Power iteration with two-sided bounds for hard-core bosons on a square antiprism

The bonds ⟨ij⟩ are 1–2, 1–3, 1–7, 1–8, 2–3, 2–4, 2–8, 3–4, 3–5, 4–5, 4–6, 5–6, 5–7, 6–7, 6–8, 7–8. N bosons, at most one to a site, have H = Σ [V nᵢnⱼ − t(bᵢ†bⱼ + bⱼ†bᵢ)]. Enclose the lowest eigenvalue E₀ for
  (a) N = 5; t = 2; V = 3
  (b) N = 5; t = 1; V = 2
  (c) N = 5; t = 1; V = −2 on 1–2, 1–8, 2–3, 3–4, 4–5, 5–6, 6–7, 7–8 and 6 elsewhere
  (d) N = 5; t = 1; V = −1

Bounds are rounded outwards (lower ones down, upper ones up). Percentages come from the rounded numbers as printed.

(a) No off-diagonal element is positive, so by Perron–Frobenius some ground state is nonnegative and has every symmetry. Up to the site permutations (1 2 3 4 5 6 7 8) and (1 3)(4 8)(5 7), the amplitudes (with their weights) are ψ₁ on 11111000 (8), ψ₂ on 11110100 (16), ψ₃ on 11101100 (16), ψ₄ on 11101010 (8), ψ₅ on 11011010 (8). The weight w counts the configurations that share an amplitude. H is symmetric for the squared norm Σ wψ², and ⟨H⟩ = Σ wψ(Hψ)/Σ wψ². On the amplitudes, H acts as
  (Hψ)₁ = 21ψ₁ − 8ψ₂ − 4ψ₃
  (Hψ)₂ = −4ψ₁ + 16ψ₂ − 6ψ₃ − 2ψ₄ − 2ψ₅
  (Hψ)₃ = −2ψ₁ − 6ψ₂ + 9ψ₃ − 2ψ₄ − 4ψ₅
  (Hψ)₄ = −4ψ₂ − 4ψ₃ + 14ψ₄ − 4ψ₅
  (Hψ)₅ = −4ψ₂ − 8ψ₃ − 4ψ₄ + 11ψ₅

For any positive ψ, E₀ lies between the least and the greatest ratio Hψ/ψ (Collatz–Wielandt), taken entry by entry. A well-chosen constant minus H amplifies the ground state. Apply 20 − H repeatedly, removing common factors. Each row gives valid bounds, rounded outwards, with the first entry that sets each, and the best are kept:
ψ | Hψ | least ratio | greatest ratio
(1, 1, 1, 1, 1) | (9, 2, −5, 2, −5) | −5.0000 (ψ₃) | 9.0000 (ψ₁)
(11, 18, 25, 18, 25) | (−13, 8, −41, −20, −69) | −2.7600 (ψ₅) | 0.4445 (ψ₂)
(233, 352, 541, 380, 569) | (−87, −444, −745, −528, −997) | −1.7522 (ψ₅) | −0.3733 (ψ₁)
The last ψ has ⟨H⟩ = −15254960/10844960 ≤ −1.4066.

Hence −1.7522 ≤ E₀ ≤ −1.4066, a gap of 2.1% of the trial energy's depth below the best unsymmetrized configuration (at 15). Numerically (uncertified) E₀ ≈ −1.4113, so the lower bound has 99% of the slack.

(b) Now
  (Hψ)₁ = 14ψ₁ − 4ψ₂ − 2ψ₃
  (Hψ)₂ = −2ψ₁ + 11ψ₂ − 3ψ₃ − ψ₄ − ψ₅
  (Hψ)₃ = −ψ₁ − 3ψ₂ + 7ψ₃ − ψ₄ − 2ψ₅
  (Hψ)₄ = −2ψ₂ − 2ψ₃ + 10ψ₄ − 2ψ₅
  (Hψ)₅ = −2ψ₂ − 4ψ₃ − 2ψ₄ + 8ψ₅

Apply 13 − H repeatedly:
ψ | Hψ | least ratio | greatest ratio
(1, 1, 1, 1, 1) | (8, 4, 0, 4, 0) | 0.0000 (ψ₃) | 8.0000 (ψ₁)
(5, 9, 13, 9, 13) | (8, 28, 24, 20, 16) | 1.2307 (ψ₅) | 3.1112 (ψ₂)
(57, 89, 145, 97, 153) | (152, 180, 288, 196, 272) | 1.7777 (ψ₅) | 2.6667 (ψ₁)
The last ψ has ⟨H⟩ = (69312 + 256320 + 668160 + 152096 + 332928)/(25992 + 126736 + 336400 + 75272 + 187272) ≤ 1.9674.

Hence 1.7777 ≤ E₀ ≤ 1.9674, a gap of 2.4% of the trial energy's depth below the best unsymmetrized configuration (at 10). Numerically E₀ ≈ 1.9644, so the lower bound has 98% of the slack.

(c) Now
  (Hψ)₁ = 10ψ₁ − 4ψ₂ − 2ψ₃
  (Hψ)₂ = −2ψ₁ + 11ψ₂ − 3ψ₃ − ψ₄ − ψ₅
  (Hψ)₃ = −ψ₁ − 3ψ₂ + 3ψ₃ − ψ₄ − 2ψ₅
  (Hψ)₄ = −2ψ₂ − 2ψ₃ + 18ψ₄ − 2ψ₅
  (Hψ)₅ = −2ψ₂ − 4ψ₃ − 2ψ₄ + 12ψ₅

Apply 16 − H repeatedly:
ψ | Hψ | least ratio | greatest ratio
(1, 1, 1, 1, 1) | (4, 4, −4, 12, 4) | −4.0000 (ψ₃) | 12.0000 (ψ₄)
(3, 3, 5, 1, 3) | (8, 8, −4, −4, 8) | −4.0000 (ψ₄) | 2.6667 (ψ₁)
(10, 10, 21, 5, 10) | (18, 12, −2, 8, 6) | −0.0953 (ψ₃) | 1.8000 (ψ₁)
(71, 74, 169, 36, 77) | (76, 52, 24, 8, 28) | 0.1420 (ψ₃) | 1.0705 (ψ₁)
(265, 283, 670, 142, 301) | (178, 130, 152, 48, 82) | 0.2268 (ψ₃) | 0.6717 (ψ₁)
The last ψ has ⟨H⟩ = 2847424/9911744 ≤ 0.2873.

Hence 0.2268 ≤ E₀ ≤ 0.2873, a gap of 1.1% of the trial energy's depth below the best unsymmetrized configuration (at 6). Numerically E₀ ≈ 0.2856, so the lower bound has 97% of the slack.

(d) Now
  (Hψ)₁ = −7ψ₁ − 4ψ₂ − 2ψ₃
  (Hψ)₂ = −2ψ₁ − 7ψ₂ − 3ψ₃ − ψ₄ − ψ₅
  (Hψ)₃ = −ψ₁ − 3ψ₂ − 8ψ₃ − ψ₄ − 2ψ₅
  (Hψ)₄ = −2ψ₂ − 2ψ₃ − 8ψ₄ − 2ψ₅
  (Hψ)₅ = −2ψ₂ − 4ψ₃ − 2ψ₄ − 7ψ₅

Apply −6 − H repeatedly:
ψ | Hψ | least ratio | greatest ratio
(1, 1, 1, 1, 1) | (−13, −14, −15, −14, −15) | −15.0000 (ψ₃) | −13.0000 (ψ₁)
(7, 8, 9, 8, 9) | (−99, −114, −129, −116, −131) | −14.5556 (ψ₅) | −14.1428 (ψ₁)
(57, 66, 75, 68, 77) | (−813, −946, −1077, −980, −1107) | −14.4118 (ψ₄) | −14.2631 (ψ₁)
(471, 550, 627, 572, 645) | (−6751, −7890, −8999, −8220, −9267) | −14.3707 (ψ₄) | −14.3333 (ψ₁)
The last ψ has ⟨H⟩ = −270580176/18850464 ≤ −14.3540.

Hence −14.3707 ≤ E₀ ≤ −14.3540, a gap of 0.23% of the trial energy's depth below the best unsymmetrized configuration (at −7). Numerically E₀ ≈ −14.3541, so the lower bound has over 99% of the slack.